Critical couplings of the finite-range well (1 − 3r)², from Birman–Schwinger traces

In the continuum in three dimensions, H = −∇² − g v(r) (ħ = 1, mass ½), with v(r) = (1 − 3r)² for r < 1 and v = 0 beyond. Bound states with ℓ = 0 appear at couplings g₁ < g₂ < …. Bound the first two from the sums Tₙ = Σⱼ gⱼ⁻ⁿ, then repeat for ℓ = 1 and for ℓ = 2.

Bounds are rounded outwards (lower ones down, upper ones up). Percentages come from the printed numbers.

At zero energy the radial function is f, with f″ + 2f′/r = −g v f and f(0) = 1. It joins 1/r at r = 1 when the Jost function D(g) = f(1) + f′(1) vanishes. In f = Σ(−g)ⁿfₙ, with f₀ = 1, the step from v fₙ to fₙ₊₁ turns r^p into r^(p+2)/((p + 2)(p + 3)). With D = Σ(−g)ⁿdₙ, so that dₙ₊₁ = ∫₀¹ r v fₙ dr:

v f₀ = 1 − 6r + 9r²
f₁ = r²/6 − r³/2 + 9r⁴/20
d₁ = 1/2 − 2 + 9/4 = 3/4 = 0.75
v f₁ = r²/6 − 3r³/2 + 99r⁴/20 − 36r⁵/5 + 81r⁶/20
f₂ = r⁴/120 − r⁵/20 + 33r⁶/280 − 9r⁷/70 + 9r⁸/160
d₂ = 1/24 − 3/10 + 33/40 − 36/35 + 81/160 = 149/3360 ≈ 0.04434524
v f₂ = r⁴/120 − r⁵/10 + 69r⁶/140 − 9r⁷/7 + 423r⁸/224 − 837r⁹/560 + 81r¹⁰/160
f₃ = r⁶/5040 − r⁷/560 + 23r⁸/3360 − r⁹/70 + 423r¹⁰/24640 − 279r¹¹/24640 + 27r¹²/8320
d₃ = 1/720 − 1/70 + 69/1120 − 1/7 + 423/2240 − 837/6160 + 27/640 = 89/88704 ≈ 0.001003337
v f₃ = r⁶/5040 − r⁷/336 + 13r⁸/672 − r⁹/14 + 579r¹⁰/3520 − 171r¹¹/704 + 4131r¹²/18304 − 243r¹³/2002 + 243r¹⁴/8320
f₄ = r⁸/362880 − r⁹/30240 + 13r¹⁰/73920 − r¹¹/1848 + 193r¹²/183040 − 171r¹³/128128 + 1377r¹⁴/1281280 − 81r¹⁵/160160 + 243r¹⁶/2263040
d₄ = 3373/276756480 ≈ 0.00001218761

Decimals are shown rounded, and later steps use unrounded values. D is the determinant Π(1 − g/gⱼ) of a positive kernel, so T₁ = d₁, T₂ = d₁T₁ − 2d₂, and so on by Newton's identities:

T₂ = 9/16 − 149/1680 = 199/420 ≈ 0.4738095
T₃ = 199/560 − 149/4480 + 89/29568 = 751/2310 ≈ 0.3251082
T₄ = 751/3080 − 29651/1411200 + 89/118272 − 3373/69189120 = 4228823/18918900 ≈ 0.2235237

Positivity means Tₙ^(−1/n) < g₁ < Tₙ₋₁/Tₙ. By Bonferroni's inequalities, the first zero of D cut off at order n is a lower bound for odd n and an upper one for even n. A validated node count gives 1.454351807 < g₁ < 1.454351808, and brackets give each printed bound's relative error, from the middle of that interval.

n | Tₙ^(−1/n) | Tₙ₋₁/Tₙ | zero at order n
1 | 1.33 (8.6%) | none | 1.33 (8.6%)
2 | 1.4527 (0.11%) | 1.59 (9.3%) | 1.4593 (0.34%)
3 | 1.454311 (0.0028%) | 1.4574 (0.21%) | 1.454265 (0.0060%)
4 | 1.4543505 (0.000090%) | 1.45447 (0.0081%) | 1.45435277 (0.000066%)

Four traces also define a 2×2 Ritz problem, (T₁ − gT₂)(T₃ − gT₄) = (T₂ − gT₃)², or g² − 64.07289g + 91.07227 = 0. Its roots G₁ ≈ 1.4544 and G₂ ≈ 62.618 give g₁ ≤ 1.454400, 2.5 times closer than T₃/T₄, and g₂ ≤ 62.7. Taking G₂⁻⁴ ≈ 6.50×10⁻⁸ out of T₄ gives g₁ ≥ 1.4543506, barely above 1.4543505. Taking G₁⁻² ≈ 0.47275 out of T₂ gives g₂ ≥ 30.7, which is 8.9% below the node count's g₂ ≈ 33.691.

For ℓ = 1, the divisor is (p + 2)(p + 5) and D = f(1) + f′(1)/3:
v f₀ = 1 − 6r + 9r²
f₁ = r²/10 − r³/3 + 9r⁴/28
d₁ = 1/6 − 2/3 + 3/4 = 1/4 = 0.25
v f₁ = r²/10 − 14r³/15 + 451r⁴/140 − 69r⁵/14 + 81r⁶/28
f₂ = r⁴/280 − 7r⁵/300 + 451r⁶/7560 − 69r⁷/980 + 81r⁸/2464
d₂ = 1/120 − 14/225 + 451/2520 − 23/98 + 27/224 = 3853/352800 ≈ 0.01092120
v f₂ = r⁴/280 − 47r⁵/1050 + 4381r⁶/18900 − 28151r⁷/44100 + 256709r⁸/258720 − 35829r⁹/43120 + 729r¹⁰/2464
f₃ = r⁶/15120 − 47r⁷/73500 + 4381r⁸/1663200 − 28151r⁹/4762800 + 256709r¹⁰/33633600 − 35829r¹¹/6640480 + 81r¹²/49280
d₃ = 904397/4610390400 ≈ 0.0001961649
d₄ ≈ 1.938914×10⁻⁶
T₂ = 1/16 − 3853/176400 = 1793/44100 ≈ 0.04065760
T₃ = 1793/176400 − 3853/1411200 + 904397/1536796800 = 1541137/192099600 ≈ 0.008022593
T₄ ≈ 0.002005648 − 0.0004440298 + 0.00004904124 − 7.755656×10⁻⁶ ≈ 0.001602904
Then g² − 92.23525g + 436.2758 = 0, so 4.99774 ≤ g₁ ≤ 5.0013 and, from T₂, 38.4 ≤ g₂ ≤ 87.3.

For ℓ = 2, the divisor is (p + 2)(p + 7) and D = f(1) + f′(1)/5:
v f₀ = 1 − 6r + 9r²
f₁ = r²/14 − r³/4 + r⁴/4
d₁ = 1/10 − 2/5 + 9/20 = 3/20 = 0.15
v f₁ = r²/14 − 19r³/28 + 67r⁴/28 − 15r⁵/4 + 9r⁶/4
f₂ = r⁴/504 − 19r⁵/1400 + 67r⁶/1848 − 5r⁷/112 + 9r⁸/416
d₂ = 1/280 − 19/700 + 67/840 − 3/28 + 9/160 = 89/16800 ≈ 0.005297619
v f₂ = r⁴/504 − 107r⁵/4200 + 3131r⁶/23100 − 1691r⁷/4400 + 19725r⁸/32032 − 387r⁹/728 + 81r¹⁰/416
f₃ = r⁶/33264 − 107r⁷/352800 + 3131r⁸/2402400 − 1691r⁹/554400 + 263r¹⁰/64064 − 387r¹¹/128128 + 27r¹²/28288
d₃ = 248329/3027024000 ≈ 0.00008203734
d₄ ≈ 7.155067×10⁻⁷
T₂ = 9/400 − 89/8400 = 1/84 ≈ 0.01190476
T₃ = 1/560 − 89/112000 + 248329/1009008000 = 156041/126126000 ≈ 0.001237183
T₄ ≈ 0.0001855775 − 0.00006306689 + 0.00001230560 − 2.862027×10⁻⁶ ≈ 0.0001319542
Then g² − 125.7998g + 1089.262 = 0, so 9.3303 ≤ g₁ ≤ 9.355 and, from T₂, 45.8 ≤ g₂ ≤ 116.5.

In these two cases node counts give g₁ ≈ 4.99796 and 9.3324, and g₂ ≈ 43.499 and 53.776, so g₂/g₁ goes from 23.2 to 8.70 and 5.76. Bargmann's 1/T₁ now falls short of g₁ by 20% and 29%, and T₂^(−1/2) by 0.77% and 1.8%. Since 9.355 < 30.7, the first ℓ = 2 level binds before the second ℓ = 0 level.